Free energy of the spin-½ transverse-field Ising ferromagnet on the square lattice at T = 3/2

The infinite square lattice has a site at each integer (x,y). Bonds join sites that differ by (1,0) or (0,1). Each site has Pauli matrices X, Y, Z, and H is the sum of −XᵢXⱼ over bonds and −Zᵢ over sites. Bound f = −T ln tr e^(−H/T) per site.

Bounds are rounded outwards (lower ones down, upper ones up). Gaps and their scale Δ come from the printed numbers, and Δ is rounded up.

Cover the lattice with copies of a tile of N sites. The product of their Gibbs states gives Nf ≤ −T ln tr e^(−H_tile/T) + ⟨cut bonds⟩ (Gibbs–Bogoliubov). For a lower bound, put bonds related by H's symmetries in one class, and divide each coupling in the tile by the share of its class that the tiles keep. H is then the mean of that tiling's symmetric images, and as f is concave in H, Nf is at least the scaled tile's free energy.

The tile 1 = (0,0), 2 = (0,1), repeated by (1,0) and (0,2), has these levels.
even number of ↓: on ↑↑, ↓↓, [−2, −1; −1, 2] gives −√5, √5
odd number of ↓: on ↑↓, ↓↑, [0, −1; −1, 0] gives −1, 1
The trace is e^(1.490712) + e^(2/3) + e^(−2/3) + e^(−1.4907) ≈ 7.1266, and the cut bonds average zero, so f ≤ −1.4728. Scaling 1–2 by 4 makes the trace e^(2.9814) + e^(8/3) + e^(−8/3) + e^(−2.98) ≈ 34.228, so f ≥ −2.6498.

The tile 1 = (0,−1), 2 = (0,0), 3 = (0,1), repeated by (1,0) and (0,3), has these levels.
even number of ↓: on ↑↑↑, ↑↓↓, ↓↑↓, ↓↓↑, [−3, −1, 0, −1; −1, 1, −1, 0; 0, −1, 1, −1; −1, 0, −1, 1] gives −3.494, −0.110, 1, 2.604
odd number of ↓: on ↑↑↓, ↑↓↑, ↓↑↑, ↓↓↓, [−1, −1, 0, −1; −1, −1, −1, 0; 0, −1, −1, −1; −1, 0, −1, 3] gives −2.604, −1, 0.110, 3.494
With them unrounded, the trace is e^(2.33) + e^(1.74) + e^(2/3) + e^(0.07) + e^(−0.07) + … ≈ 20.685, so f ≤ −1.5147. Scaling 1–2, 2–3 by 3 makes the trace e^(4.344) + e^(4.211) + e^(2/3) + e^(0.53) + e^(−0.53) + … ≈ 149.22, so f ≥ −2.5028.

The tile 1 = (0,−1), 2 = (1,−1), 3 = (0,0), 4 = (1,0), repeated by (2,0) and (0,2), has these levels.
even number of ↓: the characteristic polynomial has the factor E⁴ − 32E² + 128, and the levels are −5.226, −2.165, 0 (×4), 2.165, 5.226
odd number of ↓: −2 − 2√2, −2 (×2), 2 − 2√2, −2 + 2√2, 2 (×2), 2 + 2√2
With them unrounded, the trace is e^(3.48) + e^(3.22) + e^(1.44) + 2e^(4/3) + e^(0.55) + … ≈ 76.57, so f ≤ −1.6268. Scaling 1–2, 1–3, 2–4, 3–4 by 2 makes the trace e^(5.695) + e^(5.648) + e^(1.77) + 2e^(4/3) + e^(0.31) + … ≈ 601.5, so f ≥ −2.3998.

These are the bounds from the most compact tiles found, with times that leave out that search.
N | bonds kept | f ≥ | f ≤ | time
2 | 1 of 4 | −2.6498 | −1.4728 | <0.01 s
3 | 2 of 6 | −2.5028 | −1.5147 | <0.01 s
4 | 4 of 8 | −2.3998 | −1.6268 | <0.01 s
6 | 7 of 12 | −2.3249 | −1.6835 | 0.01 s
8 | 10 of 16 | −2.2877 | −1.7125 | 0.03 s
9 | 12 of 18 | −2.2712 | −1.7489 | 0.09 s

Now order the sites by y, then x. Give each a shield, a few earlier sites, and let h be its bonds to earlier sites plus its field. By strong subadditivity, f is at least the mean over sites of ⟨h⟩ − T[S(site and shield) − S(shield)]. Each term alone is at least −T ln λmax(R), where R is e^(−h/T) traced over the site.
(0,0) has the earlier neighbours (−1,0), (0,−1), and R has eigenvalues 2.461 (×2), 4.665 (×2). Its shield then grows by (1,−1), (2,−1), (3,−1).
So −(3/2) ln(4.665) gives f ≥ −2.32. The Markov entropy decomposition instead minimizes that mean over density matrices that agree wherever their images under H's symmetries overlap, with shields grown to k sites. Its gap to the best tiling's f ≤ −1.7489 is given relative to Δ = 1.11, the most that the best lower bound lets f lie below −T ln 2.
k | unknown averages | f ≥ | gap/Δ | time
2 | 12 | −2.2309 | 43% | 0.04 s
3 | 37 | −2.1606 | 37% | 0.06 s
4 | 208 | −2.1452 | 36% | 0.3 s
5 | 914 | −2.1433 | 36% | 8 s

These are some uncertified averages in the density matrices that attain those bounds, with a dash where none of them holds the sites.
average | k = 2 | k = 3 | k = 5
⟨XX⟩ on (0,0), (1,0) | 0.804 | 0.851 | 0.881
⟨Z⟩ on (0,0) | 0.267 | 0.270 | 0.262
⟨XX⟩ on (0,0), (1,−1) | 0.931 | 0.849 | 0.871
⟨XX⟩ on (−1,0), (1,−1) | – | 0.927 | 0.878

For comparison, the high-temperature series −T ln 2 − (3/2)T⁻¹ − (1/12)T⁻³ is no bound. It is set beside the bounds on f here.
T | k = 4 ≥ | tiles ≤ | series
6 | −4.414 | −4.352 | −4.409
3 | −2.616 | −2.460 | −2.583
3/2 | −2.146 | −1.748 | −2.064
3/4 | −2.126 | −1.595 | −2.717
3/8 | −2.127 | −1.563 | −5.840